Sturmian bounds for He₂H₈¹¹⁺ as a staggered square dumbbell

Nucleus 1 (charge 2) is at (0,0,0.6); nucleus 2 (charge 2) is at (0,0,−0.6); nuclei 3–6 (charge 1) are at height z = 1.2, 0.84 from the z axis, at azimuths 0°, 90°, 180° and 270°; nuclei 7–10 (charge 1) are at height z = −1.2, 0.84 from the z axis, at azimuths 45°, 135°, 225° and 315°. They are held fixed. An electron in ℝ³, at distances r₁, …, r₁₀ from them, has H = −½Δ − 2/r₁ − 2/r₂ − 1/r₃ − … − 1/r₁₀ in atomic units. We enclose its ground energy E.

Bounds are rounded outwards (lower ones down, upper ones up), and the ratios Mv/v up for E's lower bound and down for its upper one. Gaps and percentages of −E come from the printed bounds.

The point group D₄d makes the sites within {1,2} and {3–10} equivalent. The table gives the distances Rᵢⱼ, the potential of the other charges Zⱼ, and ⟨H⟩ (rounded up) in each nucleus's own 1s orbital. Distances, overlaps and matrices are shown rounded, but used unrounded.
site | to 1,2 | to 3–10 | Σ Zⱼ/Rᵢⱼ | 1s energy
1 | 1.2 | 1.03 (×4), 1.99 (×4) | 7.56 | −9.31
3 | 1.03, 1.99 | 1.19 (×2), 1.68, 2.48 (×2), 2.86 (×2) | 6.73 | −6.24
Site 1 gives E ≤ −9.31, and merging all 12 units of charge gives E ≥ −72.

In the inner product of −½Δ + k²/2, k/rᵢ = Σₙ Pᵢₙ/n, where Pᵢₙ projects on the n² Sturmians of shell n about site i (hydrogen orbitals, all with exponent k). So H ≥ −k²/2 exactly when K = Σ ZᵢPᵢₙ/n is at most k (Birman–Schwinger). Past shell N, replacing 1/n by 1/(N+1) raises K and gives a lower bound on E, while replacing it by 0 gives an upper bound. As Σₙ Pᵢₙ = 1, either leaves a finite matrix.

For N = 1, K ≤ 6 + ½Σ ZᵢPᵢ₁, and that sum's nonzero eigenvalues are those of Mᵢⱼ = S(Rᵢⱼ)Zⱼ, with the overlap S(R) = (1+kR)e^(−kR). For a positive v, the top one lies between the least and greatest (Mv)ᵢ/vᵢ (Collatz–Wielandt). At k = 7.1, S(1.03) = 0.0055, S(1.19) = 0.0020, S(1.2) = 0.0019 and the rest are under 0.0005. With v = 1 the greatest ratio is 2.026. So K ≤ 6 + 2.026/2 ≤ 7.1, and E ≥ −25.205.
For the upper bound, K ≥ Σ ZᵢPᵢ₁. At k = 2.7, S(1.03) = 0.233, S(1.19) = 0.170, S(1.2) = 0.166, S(1.68) = 0.059, S(1.99) = 0.030, S(2.48) = 0.0094 and S(2.86) = 0.0039. Here are M, with its columns summed over equivalent sites, and a v:
M | 1,2 | 3–10 | v | Mv/v
1 | 2.332 | 1.052 | 5 | 2.753
3 | 0.526 | 1.426 | 2 | 2.741
So K reaches 2.741 ≥ 2.7, and E ≤ −3.645.

More shells, with k tuned, give these bounds in interval arithmetic. Only functions invariant under D₄d are needed, as the ground state is positive.
N | functions | tail 12/(N+1) | lower | upper | gap/(−E) | time
1 | 2 | 6 | −24.6 | −3.7 | 214% | 10 ms
2 | 7 | 4 | −14.5 | −5.5 | 92% | 10 ms
3 | 16 | 3 | −11.2 | −7.1 | 42% | 9 ms
4 | 30 | 12/5 | −10.3 | −8.4 | 19% | 10 ms
6 | 80 | 12/7 | −9.87 | −9.48 | 4.0% | 20 ms
8 | 166 | 4/3 | −9.81 | −9.68 | 1.3% | 40 ms
12 | 488 | 12/13 | −9.777 | −9.745 | 0.33% | 0.3 s
16 | 1076 | 12/17 | −9.771 | −9.756 | 0.15% | 2.1 s
19 | 1740 | 3/5 | −9.7683 | −9.7595 | 0.090% | 5.9 s
From N = 12 to 19 the gap falls like N^−2.8. The upper bound passes site 1's −9.31 by N = 6. An uncertified Ritz calculation in 484 Gaussians gives −9.7649.

A cut only misprices the weight beyond it. Here, uncertified, are the N = 19 trial state's weights ⟨Pᵢₙ⟩ in percent, the Gaussians' ⟨1/rᵢ⟩ = −∂E/∂Zᵢ, and the same derivative of the N = 2 lower bound.
site | n=1 | 2 | 3 | 4 | 5 | 6 | n>6 | ⟨1/rᵢ⟩ | at N=2
1 | 34.3 | 24.5 | 17.0 | 14.7 | 6.3 | 1.5 | 1.7 | 1.58 | 3.43
3 | 1.5 | 8.3 | 21.8 | 26.6 | 17.3 | 11.1 | 13.4 | 0.723 | 1.73
So ⟨−½Δ⟩ ≈ −9.765 + 4×1.58 + 8×0.723 ≈ 2.3. Cutting only some sites from 12 shells to 2 drops the lower bound from −9.777 to −13.03 for {3–10} (33% of −E) and −10.15 for {1,2} (3.8%).

Taking one nucleus away, with the others fixed, releases its repulsion less the rise in E:
removed | N | new E | repulsion lost | net energy released
1 | 13 | [−7.848, −7.823] | [15.1106, 15.1107] | [13.165, 13.200]
3 | 8 | [−9.140, −9.041] | [6.7278, 6.7279] | [6.00, 6.11]
Losing nucleus 1 provably releases most among these.